Density-matrix bounds for 3-cyanocyclopropene (C₄H₃N) as the C3–C4 bond stretches, (4e, 4o)

The model geometry is Cs, with these bond lengths in Å: C1–C2 1.29; C1–C3, C2–C3 1.51; C3–C4 1.42; C4–N 1.15; C1–H1, C2–H2 1.06; C3–H3 1.09. Angles: C3–C4–N 180°, C4–C3–C1 119°, H3–C3–C1 120°, H1–C1–C3 143°. Dihedrals: C2–C3–C1–H1 180°, C4–C3–C1–C2 about −105°, H3–C3–C1–C2 about 106°. From there C3–C4 is set to r = 1.2, 1.42, 1.7, 2.1, 2.4, 2.8 and 3.5 Å, the pieces moving rigidly. At each point H is the Coulomb Hamiltonian of 4 electrons in the 4 natural orbitals of a ¹A′ CASSCF/6-31G solution, with 15 inner orbitals (11 a′, 4 a″) kept full. This finite model is defined by its integrals in double precision, and its lower bounds say nothing about the continuum.

Orbitals at 1.42 Å (Cs labels; main atomic weights):
1 (a′): σ(C3–C4); C4 2p 30%, C3 2p 27%, C4 2s 19%
2 (a′): σ(C3–H3); C3 2p 46%, H3 1s 40%
3 (a′): σ*(C3–H3); H3 1s 54%, C3 2p 24%
4 (a′): σ*(C3–C4); C3 2p 35%, C4 2s 30%, C4 2p 15%

E(r) is H's lowest singlet eigenvalue, in millihartree (mEh) from −207.456 hartree. The correlation energy will mean its depth below the restricted Hartree–Fock solution of H that is reached from Φ, the closed-shell determinant of these orbitals with most weight in that state. How do the lower bounds hold up along this path, and do MP2 or coupled cluster fall below them?

Energy bounds are rounded outwards (lower ones down, upper ones up), and MP2, CCSD and CCSD(T) energies towards E. The bounds' gaps, and the percentages that follow, come from the printed numbers, and are rounded up where marked ≤.

⟨H⟩ is linear in the one- and two-electron density matrices (the moments), so its minimum under conditions that every state obeys is a lower bound, here certified in interval arithmetic. The minimizing moments are called the optimum. With annihilators a, occupations n = a†a and their total N, ⟨B†B⟩ ≥ 0 for any linear combination B of monomials aa (D), a†a† (Q) or a†a (G). For aaa (T1) or a†aa (T2), the three-electron terms cancel in ⟨B†B + BB†⟩ ≥ 0. The moments are spin-invariant, and obey the sum rules ⟨X(N − 4)⟩ = ⟨XS_z⟩ = 0 for X = 1 or a†a.

Full CI gives the trial state Ψ (¹A′), which is numerically exact, so the gaps below are the lower bounds' own slack.
r | natural occupations | weight of Φ | correlation energy | E ≤
1.2 Å | 1.99 1.98 0.02 0.01 | 0.99 | 25.5 | 44.015
1.42 Å | 1.99 1.98 0.02 0.01 | 0.99 | 30.2 | −29.759
1.7 Å | 1.98 1.97 0.03 0.02 | 0.98 | 36.8 | −10.410
2.1 Å | 1.98 1.94 0.07 0.02 | 0.96 | 45.8 | 51.368
2.4 Å | 1.98 1.89 0.11 0.02 | 0.94 | 52.6 | 91.152
2.8 Å | 1.98 1.80 0.20 0.02 | 0.89 | 65.2 | 131.174
3.5 Å | 1.98 1.39 0.61 0.02 | 0.69 | 118 | 164.879

Lower bounds, with each gap as a share of the correlation energy:
r | DQ | DQG | DQG+T1 | DQG+T1+T2
1.2 Å | 20.1 (94%) | 43.380 (2.5%) | 43.995 (0.078%) | 44.014 (≤ 0.0040%)
1.42 Å | −61.1 (104%) | −30.436 (2.2%) | −29.793 (0.11%) | −29.760 (≤ 0.0034%)
1.7 Å | −45.7 (96%) | −11.121 (1.9%) | −10.454 (0.12%) | −10.411 (≤ 0.0028%)
2.1 Å | 18.8 (71%) | 50.616 (1.6%) | 51.328 (0.087%) | 51.367 (≤ 0.0022%)
2.4 Å | 60.5 (58%) | 90.385 (1.5%) | 91.114 (0.072%) | 91.151 (≤ 0.0020%)
2.8 Å | 99.3 (49%) | 130.340 (1.3%) | 131.136 (0.058%) | 131.173 (≤ 0.0016%)
3.5 Å | 126.9 (32%) | 164.178 (0.59%) | 164.863 (0.014%) | 164.878 (≤ 0.00085%)
mean seconds | 0.02 | 0.03 | 0.04 | 0.1

Next is the DQG optimum, uncertified. An eigenvalue is the least value of a condition's mean square over B with coefficients of norm 1 (– if above −10⁻⁵).
r | DQG gap | largest difference from Ψ's occupations | T1 eigenvalue | T2 eigenvalue | gap closed by T1
1.2 Å | 0.635 | 0.0004 | −0.00050 | −0.00087 | 97%
1.42 Å | 0.677 | 0.0007 | −0.00065 | −0.0011 | 95%
1.7 Å | 0.711 | 0.0010 | −0.00091 | −0.0016 | 94%
2.1 Å | 0.752 | 0.0009 | −0.0014 | −0.0022 | 95%
2.4 Å | 0.767 | 0.0010 | −0.0016 | −0.0024 | 95%
2.8 Å | 0.834 | 0.0011 | −0.0018 | −0.0028 | 95%
3.5 Å | 0.701 | 0.0056 | −0.0024 | −0.0038 | 98%

At 1.42 Å, Ψ has the leading weights |2200⟩ 0.985, |2020⟩ 0.0075, |0202⟩ 0.0040 (digits are occupations of that point's natural orbitals, in order). The DQG optimum violates T1, for example on orbitals 1 [σ(C3–C4)], 2 [σ(C3–H3)], 3 [σ*(C3–H3)] and 4 [σ*(C3–C4)]. Take B₁ = a₃↓a₃↑a₁↑, B₂ = a₄↓a₄↑a₁↑ and B₃ = a₄↓a₃↑a₂↑ (braces are anticommutators).
rounded mean of | Ψ | DQG
{B₁†, B₁} = n₁↑n₃↑n₃↓ + (1−n₁↑)(1−n₃↑)(1−n₃↓) = 1 − n₁↑ − n₃↑ − n₃↓ + n₁↑n₃↑ + n₁↑n₃↓ + n₃↑n₃↓ | 0.01237 | 0.01187
{B₂†, B₂} = n₁↑n₄↑n₄↓ + (1−n₁↑)(1−n₄↑)(1−n₄↓) | 0.00122 | 0.00117
{B₃†, B₃} = n₂↑n₃↑n₄↓ + (1−n₂↑)(1−n₃↑)(1−n₄↓) | 0.00030 | 0.00013
{B₁†, B₂} = [n₁↑ + (1−n₁↑)]a†₃↑a†₃↓a₄↓a₄↑ = a†₃↑a†₃↓a₄↓a₄↑ | 0.00111 | 0.00188
{B₁†, B₃} = [n₃↑ + (1−n₃↑)]a†₁↑a†₃↓a₄↓a₂↑ = a†₁↑a†₃↓a₄↓a₂↑ | −0.00093 | −0.00145
{B₂†, B₃} = [n₄↓ + (1−n₄↓)]a†₁↑a†₄↑a₃↑a₂↑ = a†₁↑a†₄↑a₃↑a₂↑ | 0.00042 | 0.00049
For B = B₁ − 2B₂ + 3B₃, the last column gives ⟨B†B + BB†⟩ = 0.01187 + 4×0.00117 + 9×0.00013 − 4×0.00188 − 6×0.00145 − 12×0.00049 = −0.00438, against 0.00489 in Ψ. Alone, this 3×3 block gives E ≥ −30.002, closing 64% of the gap.

At 2.8 Å, where the DQG gap is largest in mEh, Ψ has the leading weights |2200⟩ 0.893, |2020⟩ 0.097, |0202⟩ 0.0063. The DQG optimum violates T1, for example on orbitals 1 [σ(C3–H3)], 2 [σ(C3–C4)], 3 [σ*(C3–C4)] and 4 [σ*(C3–H3)]. Take B₁ = a₃↑a₁↓a₁↑, B₂ = a₃↑a₂↓a₂↑ and B₃ = a₄↑a₂↓a₁↑.
rounded mean of | Ψ | DQG
{B₁†, B₁} = n₁↑n₁↓n₃↑ + (1−n₁↑)(1−n₁↓)(1−n₃↑) = 1 − n₁↑ − n₁↓ − n₃↑ + n₁↑n₁↓ + n₁↑n₃↑ + n₁↓n₃↑ | 0.1043 | 0.1045
{B₂†, B₂} = n₂↑n₂↓n₃↑ + (1−n₂↑)(1−n₂↓)(1−n₃↑) | 0.0012 | 0.0012
{B₃†, B₃} = n₁↑n₂↓n₄↑ + (1−n₁↑)(1−n₂↓)(1−n₄↑) | 0.0002 | 0.0001
{B₁†, B₂} = [n₃↑ + (1−n₃↑)]a†₁↑a†₁↓a₂↓a₂↑ = a†₁↑a†₁↓a₂↓a₂↑ | 0.0061 | 0.0096
{B₁†, B₃} = [n₁↑ + (1−n₁↑)]a†₁↓a†₃↑a₄↑a₂↓ = a†₁↓a†₃↑a₄↑a₂↓ | −0.0009 | −0.0048
{B₂†, B₃} = [n₂↓ + (1−n₂↓)]a†₂↑a†₃↑a₄↑a₁↑ = a†₂↑a†₃↑a₄↑a₁↑ | 0.0002 | 0.0003
For B = B₁ − 5B₂ + 6B₃, the last column gives ⟨B†B + BB†⟩ = 0.1045 + 25×0.0012 + 36×0.0001 − 10×0.0096 − 12×0.0048 − 60×0.0003 = −0.0335, against 0.0577 in Ψ. Alone, this 3×3 block gives E ≥ 130.558, closing 26% of the gap.

At 3.5 Å, Ψ has the leading weights |2200⟩ 0.688, |2020⟩ 0.303, |0202⟩ 0.0048. The DQG optimum violates T1, for example on orbitals 1 [σ(C3–H3)], 2 [σ(C3–C4)], 3 [σ*(C3–C4)] and 4 [σ*(C3–H3)]. Take B₁ = a₃↓a₂↑a₁↑ and B₂ = a₄↓a₂↑a₁↑.
rounded mean of | Ψ | DQG
{B₁†, B₁} = n₁↑n₂↑n₃↓ + (1−n₁↑)(1−n₂↑)(1−n₃↓) = 1 − n₁↑ − n₂↑ − n₃↓ + n₁↑n₂↑ + n₁↑n₃↓ + n₂↑n₃↓ | 0.0002 | 0.0001
{B₂†, B₂} = n₁↑n₂↑n₄↓ + (1−n₁↑)(1−n₂↑)(1−n₄↓) | 0.0002 | 0.0000
{B₁†, B₂} = [n₁↑n₂↑ − (1−n₁↑)(1−n₂↑)]a†₃↓a₄↓ = −(1 − n₁↑ − n₂↑)a†₃↓a₄↓ | −0.0001 | −0.0005
In the last column B₂ has a mean square of about zero, which by Cauchy–Schwarz leaves no room for such a cross term. For B = B₁ + B₂, ⟨B†B + BB†⟩ = 0.0001 + 0.0000 − 2×0.0005 = −0.0009, against 0.0002 in Ψ. Alone, this 2×2 block, the better of two tried, gives E ≥ 164.208, closing 4.3% of the gap.

MP2, CCSD (iterated from the CISD amplitudes) and CCSD(T) are floating-point values for the same H, on the restricted Hartree–Fock solution that Φ relaxes to. A value below a lower bound is marked with the first rung that shows it. Unmarked values lie above E.
r | HOMO–LUMO gap (hartree) | MP2 | CCSD | CCSD(T)
1.2 Å | 1.35 | 51.2 | 44.031 | 44.020
1.42 Å | 1.33 | −20.8 | −29.721 | −29.748
1.7 Å | 1.02 | 1.5 | −10.319 | −10.382
2.1 Å | 0.71 | 68.2 | 51.58 | 51.427
2.4 Å | 0.56 | 111.7 | 91.50 | 91.229
2.8 Å | 0.42 | 158.7 | 131.83 | 131.215
3.5 Å | 0.25 | 221.3 | 166.47 | 162.90 < DQG
CCSD(T) is below this H's exact energy at 3.5 Å, by at least 164.878 − 162.90 = 1.978 mEh (1.7% of the correlation energy).

One point's lower bound and another's upper bound enclose E(3.5 Å) − E(1.42 Å), which the trial energies put at 194.638.
conditions | at least | at most | width over that
DQG | 164.178 − (−29.759) = 193.937 | 164.879 − (−30.436) = 195.315 | 0.71%
DQG+T1 | 164.863 − (−29.759) = 194.622 | 164.879 − (−29.793) = 194.672 | 0.026%
DQG+T1+T2 | 164.878 − (−29.759) = 194.637 | 164.879 − (−29.760) = 194.639 | 0.0010%
DQG proves that 1.42 Å is the lowest of these points in this orbital space, whereas DQ cannot rule out 1.7 Å.